Frustrating spins 1/2 on a triangulated polyhedron with 10 vertices

All 10 sites have spin s = 1/2. H = Σ J Sᵢ·Sⱼ over 24 bonds:
J = 1 on 1–2, 2–3, 2–4, 2–10, 5–7, 6–7, 7–8, 7–9
J = −1 on 1–6, 3–9, 4–5, 8–10
J = x on 1–4, 1–10, 3–4, 3–10, 4–6, 4–9, 5–6, 5–9, 6–8, 6–10, 8–9, 9–10
As x rises from 0, bound the first point x* at which the ground state's total spin changes.

Bounds are rounded outwards (lower ones down, upper ones up), and the intercepts and slopes of the states' lines are rounded up. Percentages come from the printed bounds.

Write H = A + xB. For x ≤ 0, Lieb–Mattis applies to the sublattices {1,3,4,5,6,8,9,10} and {2,7}, of spins 8×1/2 = 4 and 2×1/2 = 1, so S = 3. Let E be the lowest energy with S = 3, and F that of the other 5 sectors. Certified diagonalization (<0.1 s) gives, at x = 0:
S | multiplets | energy ≥ | slope ⟨B⟩ ≤
0 | 42 | −2.502 | −0.423
1 | 90 | −3.017 | −0.261
2 | 75 | −3.323 | −0.056
3 | 35 | −3.863 | 2.898
4 | 9 | −1.501 | 3.001
5 | 1 | 0.999 | 3.001

Split B into solvable pieces, with S(…) summing spins:
  0.5 S(4,10)·S(1,3,6) ≥ −0.5×1×(3/2 + 1) = −1.25; likewise S(4,10)·S(1,3,9), S(6,9)·S(4,5,8) and S(6,9)·S(5,8,10)
Pairs in several pieces get their full J: 2×0.5 = 1 on 1–4, 4–6 (and pairs equivalent by symmetry). So B ≥ −4×1.25 = −5. By Weyl, F ≥ −3.323 − 5x while E's state at x = 0 gives E ≤ −3.862 + 2.898x, so x* ≥ 0.539/7.898 ≥ 0.0682.

E and F are concave, so they lie above their chords and below their states' lines ⟨A⟩ + x⟨B⟩. The spin holds while one of E's lines is under F's chords, and has changed once one of F's lines is under E's chords. A coarse scan first finds the spin changed at x = 0.5, so start there.
x = 0.5: E ≥ −2.456 with line −3.753 + 2.596x, and F ≥ −4.081 (S = 0) with line −2.048 − 4.063x.
  −3.862 + 2.898x minus F's chord is −0.539 at 0 and 1.668 at 0.5, so x* ≥ 0.5×0.539/2.207 ≥ 0.122.
  S = 2's line from x = 0, −3.322 − 0.056x, minus E's chord is 0.541 at 0 and −0.894 at 0.5, so x* ≤ 0.5×0.541/1.435 ≤ 0.189.
x = 0.15: E ≥ −3.43 with line −3.859 + 2.871x, and F ≥ −3.36 (S = 2) with line −3.304 − 0.36x.
  [0, 0.15] is safe: at worst, at 0.15, −3.428 < −3.360.
  −3.859 + 2.871x minus F's chord is −0.06835 at 0.15 and 1.6575 at 0.5, so x* ≥ 0.15 + 0.35×0.06835/1.72585 ≥ 0.1638.
  −3.304 − 0.36x minus E's chord is 0.072 at 0.15 and −1.028 at 0.5, so x* ≤ 0.15 + 0.35×0.072/1.1 ≤ 0.1730.
x = 0.18: E ≥ −3.3433 with line −3.8585 + 2.8629x, and F ≥ −3.3703 (S = 2) with line −3.3002 − 0.3889x.
  −3.8585 + 2.8629x minus F's chord is −0.069065 at 0.15 and 0.027122 at 0.18, so x* ≥ 0.15 + 0.03×0.069065/0.096187 ≥ 0.1715.
  −3.3002 − 0.3889x minus E's chord is 0.071465 at 0.15 and −0.026902 at 0.18, so x* ≤ 0.15 + 0.03×0.071465/0.098367 ≤ 0.1718.

So 0.1715 ≤ x* ≤ 0.1718. The width is 0.17% of the lower end, and Weyl's bound reached 40% of that end. To first order in x, S = 2 would cross at (−3.323 + 3.863)/(2.898 + 0.056) ≈ 0.183. Classical spins start to cant near 0.157. Further diagonalization finds a ground state with S = 2 at x = 0.173; S = 0 at x = 0.5, 1, 1.5, 2, 3, 5 and 10.